Uncertainty principles compared for a quartic potential with a 1/r⁴ core in three dimensions

(a) A particle in three dimensions has H = −∇² + V with V = r⁴ + 2/r⁴ (ħ²/2m = 1). E₀ is its lowest energy with angular momentum ℓ = 1. Find which inequalities for the kinetic energy T bound E₀, and how well.
(b) As in (a), with ℓ = 2.
(c) As in (a), with ℓ = 3.

Bounds are rounded outwards (lower ones down, upper ones up). Gaps and percentages come from the rounded numbers as printed.

(a) Writing ψ = rYf(r), with Y a spherical harmonic, makes f a radial function in 5 dimensions, with ∇²f = f″ + 4f′/r and weight r⁴.

The radial field r^q has divergence (q + 4)r^(q − 1), so Cauchy–Schwarz gives 4T⟨r^(2q)⟩ ≥ (q + 4)²⟨r^(q − 1)⟩². The power means ⟨r^k⟩^(1/k) grow with k.

Hardy, q = −1. T ≥ (9/4)⟨1/r²⟩, so H ≥ U = r⁴ + 9/(4r²) + 2/r⁴, and
  r⁴(U − 9/2) = r⁸ − 9r⁴/2 + 9r²/4 + 2 = r²(r² − 4/3)²(r² + 8/3) + (5/6)(r² − 3/2)² + r²/108 + 1/8 ≥ 0
gives E₀ ≥ 9/2 = 4.5.

Coulomb, q = 0. With s = 1/⟨1/r⟩, T ≥ 4/s², while ⟨r⁴⟩ ≥ s⁴ and ⟨1/r⁴⟩ ≥ 1/s⁴. So ⟨H⟩ ≥ F = s⁴ + 4/s² + 2/s⁴, and
  s⁴(F − 29/5) = s⁸ − 29s⁴/5 + 4s² + 2 = (s² − 3/2)²(s⁴ + 3s² + 3/4) + (1/5)(s² − 5/4)² ≥ 0
gives E₀ ≥ 29/5 = 5.8.

Heisenberg, q = 1. With s = √⟨r²⟩, T ≥ 25/(4s²), while ⟨r⁴⟩ ≥ s⁴ and ⟨1/r⁴⟩ ≥ 1/s⁴. So ⟨H⟩ ≥ F = s⁴ + 25/(4s²) + 2/s⁴, and
  s⁴(F − 36/5) = s⁸ − 36s⁴/5 + 25s²/4 + 2 = (s² − 13/8)²(s⁴ + 13s²/4 + 231/320) + 9s²/640 + 1921/20480 ≥ 0
gives E₀ ≥ 36/5 = 7.2.

Upper bound. The mean energy of any trial state is at least E₀. Take f = φ = r² e^(−5r²/4), so that f′/φ = 2/r − 5r/2. Averaging over the normalized φ², ⟨rⁿ⁺²⟩/⟨rⁿ⟩ = (n + 9)/5, so ⟨1/r⁴⟩ = 5/7, ⟨1/r²⟩ = 5/7, ⟨r²⟩ = 9/5 and ⟨r⁴⟩ = 99/25. Then
  kinetic = ⟨25r²/4 − 10 + 4/r²⟩ = 45/4 − 10 + 20/7 = 115/28
  potential = ⟨r⁴ + 2/r⁴⟩ = 99/25 + 10/7 = 943/175
and E₀ ≤ 115/28 + 943/175 = 6647/700 < 9.496.

So 7.200 ≤ E₀ ≤ 9.496, a gap of 35% of the height above the bottom of the well (6.63). Numerically (uncertified) E₀ ≈ 9.4610. On the same scale the lower bounds 4.500, 5.800 and 7.200 miss it by 75%, 55% and 34%, and the upper by 0.53%.

(b) Writing ψ = r²Yf(r), with Y a spherical harmonic, makes f a radial function in 7 dimensions, with ∇²f = f″ + 6f′/r and weight r⁶.

The radial field r^q has divergence (q + 6)r^(q − 1), so Cauchy–Schwarz gives 4T⟨r^(2q)⟩ ≥ (q + 6)²⟨r^(q − 1)⟩².

Hardy, q = −1. T ≥ (25/4)⟨1/r²⟩, so H ≥ U = r⁴ + 25/(4r²) + 2/r⁴, and
  r⁴(U − 36/5) = r⁸ − 36r⁴/5 + 25r²/4 + 2 = (r² − 13/8)²(r⁴ + 13r²/4 + 231/320) + 9r²/640 + 1921/20480 ≥ 0
gives E₀ ≥ 36/5 = 7.2.

Coulomb, q = 0. With s = 1/⟨1/r⟩, T ≥ 9/s², while ⟨r⁴⟩ ≥ s⁴ and ⟨1/r⁴⟩ ≥ 1/s⁴. So ⟨H⟩ ≥ F = s⁴ + 9/s² + 2/s⁴, and
  s⁴(F − 44/5) = s⁸ − 44s⁴/5 + 9s² + 2 = s²(s² − 7/4)²(s² + 7/2) + (31/80)(s² − 275/124)² + 747/7936 ≥ 0
gives E₀ ≥ 44/5 = 8.8.

Heisenberg, q = 1. With s = √⟨r²⟩, T ≥ 49/(4s²), while ⟨r⁴⟩ ≥ s⁴ and ⟨1/r⁴⟩ ≥ 1/s⁴. So ⟨H⟩ ≥ F = s⁴ + 49/(4s²) + 2/s⁴, and
  s⁴(F − 21/2) = s⁸ − 21s⁴/2 + 49s²/4 + 2 = s²(s² − 19/10)²(s² + 19/5) + (33/100)(s² − 367/165)² + 30311/82500 ≥ 0
gives E₀ ≥ 21/2 = 10.5.

Upper bound. Take f = φ = r^(3/2) e^(−4r²/3), so that f′/φ = 3/(2r) − 8r/3. Averaging over the normalized φ², ⟨rⁿ⁺²⟩/⟨rⁿ⟩ = 3(n + 10)/16, so ⟨1/r⁴⟩ = 16/27, ⟨1/r²⟩ = 2/3, ⟨r²⟩ = 15/8 and ⟨r⁴⟩ = 135/32. Then
  kinetic = ⟨64r²/9 − 8 + 9/(4r²)⟩ = 40/3 − 8 + 3/2 = 41/6
  potential = ⟨r⁴ + 2/r⁴⟩ = 135/32 + 32/27 = 4669/864
and E₀ ≤ 41/6 + 4669/864 = 10573/864 < 12.238.

So 10.500 ≤ E₀ ≤ 12.238, a gap of 19% of the height above the bottom of the well (9.39). Numerically (uncertified) E₀ ≈ 12.2153. On the same scale the lower bounds 7.200, 8.800 and 10.500 miss it by 53%, 36% and 18%, and the upper by 0.24%.

(c) Writing ψ = r³Yf(r), with Y a spherical harmonic, makes f a radial function in 9 dimensions, with ∇²f = f″ + 8f′/r and weight r⁸.

The radial field r^q has divergence (q + 8)r^(q − 1), so Cauchy–Schwarz gives 4T⟨r^(2q)⟩ ≥ (q + 8)²⟨r^(q − 1)⟩².

Hardy, q = −1. T ≥ (49/4)⟨1/r²⟩, so H ≥ U = r⁴ + 49/(4r²) + 2/r⁴, and
  r⁴(U − 21/2) = r⁸ − 21r⁴/2 + 49r²/4 + 2 = r²(r² − 19/10)²(r² + 19/5) + (33/100)(r² − 367/165)² + 30311/82500 ≥ 0
gives E₀ ≥ 21/2 = 10.5.

Coulomb, q = 0. With s = 1/⟨1/r⟩, T ≥ 16/s², while ⟨r⁴⟩ ≥ s⁴ and ⟨1/r⁴⟩ ≥ 1/s⁴. So ⟨H⟩ ≥ F = s⁴ + 16/s² + 2/s⁴, and
  s⁴(F − 62/5) = s⁸ − 62s⁴/5 + 16s² + 2 = s²(s² − 21/10)²(s² + 21/5) + (83/100)(s² − 1261/830)² + 69879/830000 ≥ 0
gives E₀ ≥ 62/5 = 12.4.

Heisenberg, q = 1. With s = √⟨r²⟩, T ≥ 81/(4s²), while ⟨r⁴⟩ ≥ s⁴ and ⟨1/r⁴⟩ ≥ 1/s⁴. So ⟨H⟩ ≥ F = s⁴ + 81/(4s²) + 2/s⁴, and
  s⁴(F − 115/8) = s⁸ − 115s⁴/8 + 81s²/4 + 2 = s²(s² − 9/4)²(s² + 9/2) + (13/16)(s² − 81/52)² + 95/3328 ≥ 0
gives E₀ ≥ 115/8 = 14.375.

Upper bound. Take f = φ = r^(7/6) e^(−4r²/3), so that f′/φ = 7/(6r) − 8r/3. Averaging over the normalized φ², ⟨rⁿ⁺²⟩/⟨rⁿ⟩ = (3n + 34)/16, so ⟨1/r⁴⟩ = 32/77, ⟨1/r²⟩ = 4/7, ⟨r²⟩ = 17/8 and ⟨r⁴⟩ = 85/16. Then
  kinetic = ⟨64r²/9 − 56/9 + 49/(36r²)⟩ = 136/9 − 56/9 + 7/9 = 29/3
  potential = ⟨r⁴ + 2/r⁴⟩ = 85/16 + 64/77 = 7569/1232
and E₀ ≤ 29/3 + 7569/1232 = 58435/3696 < 15.811.

So 14.375 ≤ E₀ ≤ 15.811, a gap of 11% of the height above the bottom of the well (13.0). Numerically (uncertified) E₀ ≈ 15.7857. On the same scale the lower bounds 10.500, 12.400 and 14.375 miss it by 41%, 26% and 11%, and the upper by 0.19%.